Lowest level of a polyomino of 13 squares with repulsive and attractive walls

· A B C · ·
D E F G H I
· J K L M ·

In the union of these 13 unit squares, a particle has the energy ∫|∇ψ|² + ∮αψ², so that ∂ψ/∂n + αψ = 0 on the boundary. Here α = −0.5 along the right of C and the right of M; and α = 3 on every other wall. Bound the lowest eigenvalue λ, in the continuum, and decide its sign. Which shared edges matter most to the lower bound?

Bounds are rounded outwards (lower ones down, upper ones up). Gaps and losses come from the printed numbers.

A constant ψ gives λ ≤ (3×16 − 0.5×2)/13 = 47/13. Along a straight run of squares, the energy per unit probability is at least the lowest level of an interval with the same length and end coefficients.

direction | runs | length | α at the ends | level ≥
along x | ABC | 3 | −0.5, 3 | −0.206
along x | DEFGHI | 6 | 3, 3 | 0.222
along x | JKLM | 4 | −0.5, 3 | −0.236
along y | AEJ, BFK, CGL | 3 | 3, 3 | 0.741
along y | D, I | 1 | 3, 3 | 3.906
along y | HM | 2 | 3, 3 | 1.421

No square's two runs are cheaper than J's, so slicing gives λ ≥ 0.505.

From above, try a piecewise bilinear ψ with these corner values:

 ·  1  5  6  7  ·  ·
 0  5 16 20 13  2  1
 0  5 16 20 16  7 −1
 ·  1  5  6  5  5  ·

Summed over A to M, ∫|∇ψ|² = (724 + 984 + 718 + 150 + 726 + 96 + 204 + 700 + 184 + 724 + 984 + 984 + 456)/6 = 3817/3 and ∫ψ² = (1990 + 5460 + 5104 + 300 + 4332 + 11712 + 10812 + 3598 + 262 + 1990 + 5460 + 5460 + 2658)/36 = 29569/18. The integral of ψ² is 418/3 where α = −0.5 and 899/3 where α = 3. So λ ≤ 37830/29569 ≤ 1.280.

Hersch's method gives each shared edge its own number p, and adds p∫ψ² over that edge to the energy on one side and −p∫ψ² on the other, which changes nothing in total. Each square then separates into intervals with these Robin coefficients at their ends (α at walls), and λ is at least the lowest square's level. The table gives each interval's two coefficients and its ground state, with rounded constants and coordinates measured within the square, and adds up the exact levels, each rounded down.

square | x ends: ground state | y ends: ground state | level ≥
A | (3, −0.56): sin(0.643x + 0.21) | (−0.46, 3): sin(0.785(1−y) + 0.26) | 0.413 + 0.615 = 1.028
B | (0.56, −0.19): cos(0.484x − 0.86) | (−0.37, 3): sin(0.888(1−y) + 0.29) | 0.234 + 0.788 = 1.022
C | (0.19, −0.5): cosh(0.671x + 0.29) | (0.03, 3): sin(1.21(1−y) + 0.38) | −0.451 + 1.468 = 1.017
D | (3, −1.73): sinh(1.70x + 0.64) | (3, 3): sin(1.98y + 0.58) | −2.884 + 3.906 = 1.022
E | (1.73, −0.56): sin(0.380x + 0.22) | (0.48, 0.46): cos(0.933y − 0.48) | 0.144 + 0.870 = 1.014
F | (0.56, −0.18): cos(0.497x − 0.84) | (0.45, 0.37): cos(0.875y − 0.47) | 0.247 + 0.765 = 1.012
G | (0.18, 0.66): cos(0.860x − 0.21) | (0.35, −0.03): cos(0.528y − 0.59) | 0.740 + 0.279 = 1.019
H | (−0.66, 1.73): sinh(0.230(1−x) + 0.13) | (−0.21, 3): sin(1.04(1−y) + 0.33) | −0.053 + 1.077 = 1.024
I | (−1.73, 3): sinh(1.70(1−x) + 0.64) | (3, 3): sin(1.98y + 0.58) | −2.884 + 3.906 = 1.022
J | (3, −0.54): sin(0.675x + 0.22) | (3, −0.48): sin(0.759y + 0.25) | 0.455 + 0.576 = 1.031
K | (0.54, −0.06): cos(0.620x − 0.72) | (3, −0.45): sin(0.797y + 0.26) | 0.384 + 0.635 = 1.019
L | (0.06, 0.14): cos(0.442x − 0.13) | (3, −0.35): sin(0.909y + 0.29) | 0.195 + 0.826 = 1.021
M | (−0.14, −0.5): cosh(0.846x − 0.17) | (3, 0.21): sin(1.32y + 0.41) | −0.716 + 1.731 = 1.015

Hence λ ≥ 1.012, set by F. Subdividing tightens this. Each row below uses the optimal p on its grid for the lower bound, and Rayleigh–Ritz with piecewise biquadratic functions for the upper one. The best trial state's kinetic energy is 0.776. Graded parts grow as 1:3:5:… from both ends.

parts per side | numbers p | functions | lower | upper | gap/kinetic energy | time
1 | 17 | 71 | 1.019 | 1.113 | 12% | 5 ms
2 equal | 86 | 245 | 1.058 | 1.100 | 5.4% | 10 ms
4 graded | 380 | 905 | 1.081 | 1.093 | 1.5% | 30 ms
8 graded | 1592 | 3473 | 1.0884 | 1.0915 | 0.40% | 0.2 s
16 graded | 6512 | 13601 | 1.09043 | 1.09120 | 0.099% | 0.6 s

The attraction is too weak to pull λ below zero, which slicing is the first to prove.

The undivided squares give 1.019 with optimal p. Here one edge at a time is held at p = 0, a plain Neumann cut, and the others are re-optimized.

edge | size of its best p | λ ≥ | loss
G–H | 0.66 | 0.918 | 0.101
H–I | 1.73 | 0.941 | 0.078
D–E | 1.73 | 0.952 | 0.067
E–F | 0.56 | 0.972 | 0.047
F–K | 0.45 | 0.978 | 0.041
B–F | 0.37 | 0.990 | 0.029
G–L | 0.35 | 0.991 | 0.028
A–B | 0.57 | 0.997 | 0.022
J–K | 0.54 | 0.999 | 0.020
H–M | 0.22 | 1.002 | 0.017
E–J | 0.48 | 1.003 | 0.016
A–E | 0.46 | 1.004 | 0.015
F–G | 0.18 | 1.007 | 0.012
B–C | 0.20 | 1.012 | 0.007

No other edge costs more than the last row. The largest p, 1.73 at D–E (tied with one other), isn't the most needed: its two squares hold 6.9% of the best trial state, and those of G–H hold 25%.